Weighted cluster bounds for the pair-hopping model on the ladder with unequal legs at n = 1

Spin-½ electrons move on an infinite one-dimensional lattice with sites A and B in each cell. Each cell's bonds, with the far end's cell offset in brackets, are of three types:
  α (one leg): A–A(1), with t = 1, W = 0.5
  β (the other leg): B–B(1), with t = 0.7, W = 0.24
  γ (rungs): A–B, with t = 0.5, W = 0.12
Each site has three bonds.

  H = Σ_bonds [−t T_ij − W P_ij],

with T_ij = Σ_σ (c†_iσ c_jσ + h.c.) and P_ij = c†_i↑ c†_i↓ c_j↓ c_j↑ + h.c. There is n = 1 electron per site, and e is the ground-state energy per site. How well do clusters of 2 to 8 sites bound e from below?

Bounds are rounded outwards (lower ones down, upper ones up), and levels are rounded down unless marked “about”. Unless stated otherwise, gaps and percentages come from the printed numbers.

Single bonds. First write H as a sum of two-site operators h.
  α, 1 per cell (1 = A, 2 = A): h = −T_12 − 0.5 P_12. With N = 0 to 4 electrons the lowest levels are 0, −1, −0.25 − 0.25√65 ≥ −2.2656, −1 and 0.
  β, 1 per cell (1 = B, 2 = B): h = −0.7 T_12 − 0.24 P_12. The levels are 0, −0.7, −0.12 − 0.04√1234 ≥ −1.5252, −0.7 and 0.
  γ, 1 per cell (1 = A, 2 = B): h = −0.5 T_12 − 0.12 P_12. The levels are 0, −0.5, −0.06 − 0.02√2509 ≥ −1.0618, −0.5 and 0.
The minima add, so e ≥ [−2.2656 − 1.5252 − 1.0618]/2 = −2.4263.

Upper bounds come from trial states. Uncorrelated sites, filled at random, have energy 0. A Hartree–Fock state with no appreciable local spins and about equal densities on equivalent sites gives e ≤ −1.2001. Matrix-product states of bond dimension 16, 40 and 100 give e ≤ −1.1277, −1.1676 and −1.1938. A gap is the distance from a lower bound to −1.2001, relative to the energy 1.2001 gained over the uncorrelated sites.

Anderson's clusters. Averaging a ground state over the lattice's symmetries keeps its energy and gives equivalent terms equal means. So if a cluster operator h has the same total coefficient, for each type of term, as one cell of H, then 2e = ⟨h⟩, which is at least the lowest level λ of h over all sectors of particle number and Sᶻ. Particle–hole symmetry makes a chemical potential unnecessary. A cluster's means refer to the lowest state of h, or to a mixture if there are several. Several clusters (I, II, …) may share h, and then their λ add. In equal sharing, each of them counts once for every symmetric copy that it has per cell. The table gives the lower bound on e when each total is shared equally, and when the shares are optimized. Sites are named by position, so B1 is site B of cell 1.
row | sites | shape | bonds | largest sector | equal weights | optimized | gap | seconds
(a) | A0 B0 A1; B0 B1 B2 | path; path | 1α 1γ; 2β | 9 | −1.7622 | −1.7622 | 47% | <0.1
(b) | A0 B0 A1 B1 | 4-ring | 1α 1β 2γ | 36 | −1.8960 | −1.8960 | 58% | <0.1
(c) | A0 B0 A1 B1 A2 | 4-ring, one dangling site | 2α 1β 2γ | 100 | −1.5635 | −1.5606 | 30% | <0.1
(d) | A0 B0 A1 B1 A2 B2 | two 4-rings | 2α 2β 3γ | 400 | −1.4743 | −1.3928 | 16% | 0.2
(e) | A0 B0 A1 B1 A2 B2 A3 | two 4-rings, one dangling site | 3α 2β 3γ | 1225 | −1.4068 | −1.3485 | 12% | 1
(f) | A0 B0 A1 B1 A2 B2 A3 B3 | three 4-rings | 3α 3β 4γ | 4900 | −1.3881 | −1.3069 | 8.9% | 8
With equal weights (b) loses to some smaller cluster. Optimized, (e) with 7 sites beats every equal-weight row.

Number the sites as listed, from 1. Row (c) has bonds α 13 35, β 24, γ 12 34. Its optimized weights round to
  h = −0.53 T_13 − 0.47 T_35 − 0.7 T_24 − 0.22 T_12 − 0.28 T_34 − 0.25 P_13 − 0.25 P_35 − 0.24 P_24 − 0.02 P_12 − 0.1 P_34.
With 0, 1, 2, … electrons the lowest levels are about 0.00, −0.93, −1.96, −2.50, −3.121, −3.110, −3.121, −2.50, −1.96, −0.93, 0.00. The proved minimum gives e ≥ −3.1213/2 ≥ −1.5607. A separate certificate, not shown, has less rounded coefficients, and its own minimum over all particle numbers gives −1.5606.

Row (d) has bonds α 13 35, β 24 46, γ 12 34 56. Its optimized weights round to
  h = −(T_13 + T_35)/2 − 0.7(T_24 + T_46)/2 − 0.03(T_12 + T_56)/2 − 0.47 T_34 − 0.5(P_13 + P_35)/2 − 0.24(P_24 + P_46)/2 + 0.05(P_12 + P_56)/2 − 0.17 P_34.
The levels are about 0.00, −0.91, −1.93, −2.32, −2.764, −2.775, −2.786, −2.775, −2.764, −2.32, −1.93, −0.91, 0.00. The proved minimum gives e ≥ −2.7856/2 = −1.3928.

Row (e) has bonds α 13 35 57, β 24 46, γ 12 34 56. In its certificate, h is the sum over rows of the coefficient times the average of the operators.
operators | equal share | mean at equal shares (uncertified) | optimized coefficient, rounded
T_ij on α bonds, total −1:
  T_13 | 1/3 | 1.68 | −0.11
  T_35 | 1/3 | 0.89 | −0.51
  T_57 | 1/3 | 1.64 | −0.38
T_ij on β bonds, total −0.7:
  T_24 | 1/2 | 1.33 | −0.34
  T_46 | 1/2 | 1.46 | −0.36
T_ij on γ bonds, total −0.5:
  T_12 | 1/3 | 0.59 | −0.03
  T_34 | 1/3 | 0.05 | −0.25
  T_56 | 1/3 | 0.53 | −0.22
P_ij on α bonds, total −0.5:
  P_13 | 1/3 | 0.41 | −0.05
  P_35 | 1/3 | 0.14 | −0.26
  P_57 | 1/3 | 0.40 | −0.19
P_ij on β bonds, total −0.24:
  P_24 | 1/2 | 0.27 | −0.11
  P_46 | 1/2 | 0.31 | −0.13
P_ij on γ bonds, total −0.12:
  P_12 | 1/3 | 0.07 | 0.01
  P_34 | 1/3 | 0.01 | −0.09
  P_56 | 1/3 | 0.05 | −0.04
The levels are about 0.00, −0.78, −1.65, −2.07, −2.55, −2.61, −2.697, −2.694, −2.697, −2.61, −2.55, −2.07, −1.65, −0.78, 0.00. The proved minimum gives e ≥ −2.6972/2 = −1.3486. A separate certificate with less rounded coefficients gives −1.3485. Equal weights let ⟨T_13⟩ exceed ⟨T_35⟩ by 0.79, and the optimum brings both to about 1.36.

Reweighting (e) gains 0.0583, or 28% of its gap at equal weights. By the unrounded bounds of separate runs, reweighting only T_ij gives 96% of that gain and only P_ij gives 48%.

The gap 0.1484 of (e) splits among the terms of H by the difference of their uncertified means:
term | coefficient per site | mean in the bound | in the best trial state | part of the gap
T_ij on α bonds | −0.5 | 1.356 | 1.232 | 0.062
T_ij on β bonds | −0.35 | 1.362 | 1.220 | 0.050
T_ij on γ bonds | −0.25 | 0.355 | 0.346 | 0.002
P_ij on α bonds | −0.25 | 0.281 | 0.190 | 0.023
P_ij on β bonds | −0.12 | 0.273 | 0.186 | 0.010
P_ij on γ bonds | −0.06 | 0.034 | 0.015 | 0.001

Result: −1.3069 ≤ e ≤ −1.2001, a gap of 8.9%. The lower bound comes from row (f), by a separate certificate that is not shown.